Three qubits on a triangle with antisymmetric exchange, and two modes with transverse and longitudinal coupling

With Pauli matrices X, Y, Z and untruncated oscillators a and b, in units of a's quantum,
H = 0.5(Z₁ + Z₂ + Z₃) − 0.5(X₁Z₂ − Z₁X₂ − X₁Z₃ + Z₁X₃ + X₂Z₃ − Z₂X₃) + a†a + b†b + 0.4(X₁ − X₃)(a + a†) + 0.5Z₂(b + b†).
Bound the ground energy E from below, by sums of squares and by constraints on the ground state's moments.

Bounds are rounded outwards (lower ones down, upper ones up). Gaps and percentages come from the printed numbers, unless stated otherwise.

H is real. A Ritz state with up to 10 quanta gives E ≤ −2.52176554, which is S ≈ 0.719 below the uncoupled level at −1.803. Dropping the squares A†A with A = 0.4(X₁ − X₃) + a and A†A with A = 0.5Z₂ + b leaves −0.57 + 0.5(Z₁ + Z₂ + Z₃) − 0.5(X₁Z₂ − Z₁X₂ − X₁Z₃ + Z₁X₃ + X₂Z₃ − Z₂X₃) + 0.32X₁X₃, so E ≥ −2.5980, a gap of 0.11 S.

Any other squares A†A may be dropped too, if what remains acts on the qubits alone. Letting A combine a, a†, b, b† and qubit operators of the same symmetry gives −2.5272, closing 93% of that gap. Further terms in A, the best pair first, with the runners-up in brackets:
X₁X₃a and X₁X₃a†: −2.5253, 95% closed (in their place, the pair with Z₂b would reach about −2.5254 and that with X₁X₃b −2.5254).
Z₂b and Z₂b†: −2.52250, 99% closed (in their place, the pair with X₁X₃b would reach about −2.52305 and that with X₁Z₂b −2.52354).

Allowing every A that is linear in the oscillators is the same as minimizing ⟨H⟩ over moments of degree 2 with all ⟨A†A⟩ ≥ 0, and gives −2.521785. An eigenstate also has ⟨[H, O]⟩ = 0, which that optimum violates. Of the most violated cases, these four gain most, with shares from unrounded bounds:
[H, X₁X₃b²] = −X₁Z₂X₃b − i(Y₁b² − Y₃b²) − 2X₁X₃b² + i(X₁Y₃b² + Y₁X₃b²) − i(X₁X₂Y₃b² − Y₁X₂X₃b²) has the mean −0.0021. Imposed alone, it closes 3.5% of what is left.
[H, Z₁a] = −0.4iY₁ + 0.4Z₁X₃ − Z₁a + i(Y₁Z₂a − Y₁Z₃a) − 0.8i(Y₁a² + Y₁a†a) has the mean −0.0012. Imposed alone, it closes 2.4% of what is left.
[H, Z₃a] = 0.4iY₃ − 0.4X₁Z₃ − Z₃a + i(Z₁Y₃a − Z₂Y₃a) + 0.8i(Y₃a² + Y₃a†a) has the mean −0.0012. Imposed alone, it closes 2.4% of what is left.
[H, Z₁X₃a] = 0.4Z₁ − 0.4iY₁X₃ − Z₁X₃a + iZ₁Y₃a + i(Y₁Z₂X₃a − Z₁X₂Y₃a) − 0.8i(Y₁X₃a² + Y₁X₃a†a) has the mean −0.0011. Imposed alone, it closes 2.2% of what is left.
A ground state has ⟨O†[H, O]⟩ ≥ 0 as well, since O cannot lower its energy. The cases that limit the fourth moments are
O = a²: ⟨0.8(X₁a†²a − X₃a†²a) + 2a†²a²⟩ ≤ 0.
O = ab: ⟨0.5Z₂a†b†a + 0.4(X₁a†b†b − X₃a†b†b) + 2a†b†ab⟩ ≤ 0.
O = b²: ⟨Z₂b†²b + 2b†²b²⟩ ≤ 0.

In the table O runs over the products whose commutator fits the degree, and ⟨Oᵢ†[H, Oⱼ]⟩ is a positive matrix. A row keeps the bound from a subset of its constraints if that came out higher.
constraints | moments | lower bound | gap/S | time
degree 2: squares | 491 | −2.521785 | 2.7e-5 | 0.3 s
and [H, O] | 491 | −2.5217699 | 6.1e-6 | 0.3 s
and O†[H, O] | 491 | −2.5217694 | 5.4e-6 | 2 s
degree 4: squares alone | 2263 | −2.521785 | 2.7e-5 | 20 s
and O†[H, O] for O = a², ab, b² | 2263 | −2.5217668 | 1.8e-6 | 10 s
and [H, O] | 2263 | −2.52176597 | 6.0e-7 | 30 s
and O†[H, O] | 2263 | −2.52176597* | 6.0e-7 | 300 s
*Proved, but the solver was too inaccurate to tell whether these constraints give more.
Squares of degree 4 alone gain nothing, as their quartic terms cannot cancel. The solver's residuals are bounded with the ground state's ‖aᵏψ‖ ≤ 0.8ᵏ and ‖bᵏψ‖ ≤ 0.5ᵏ, which follow from taking those powers for O. Maximizing ⟨H⟩ under the last row's constraints gives E ≤ −2.52084 with no trial state.

With ⟨H⟩ held below the Ritz bound, the sixth row encloses these moments of the equal mixture of ground states:
moment | first row's optimum (uncertified) | proved
⟨Z₁⟩ | 0.052 | [0.0520, 0.0523]
⟨Z₂⟩ | −0.926 | [−0.9257, −0.9256]
⟨Z₃⟩ | 0.052 | [0.0520, 0.0523]
⟨X₁Z₂⟩ | 0.950 | [0.9498, 0.9500]
⟨Z₁X₂⟩ | −0.271 | [−0.2713, −0.2711]
⟨X₁Z₃⟩ | −0.063 | [−0.0632, −0.0631]
⟨Z₁X₃⟩ | 0.063 | [0.0631, 0.0632]
⟨X₂Z₃⟩ | 0.271 | [0.2711, 0.2713]
⟨Z₂X₃⟩ | −0.950 | [−0.9500, −0.9498]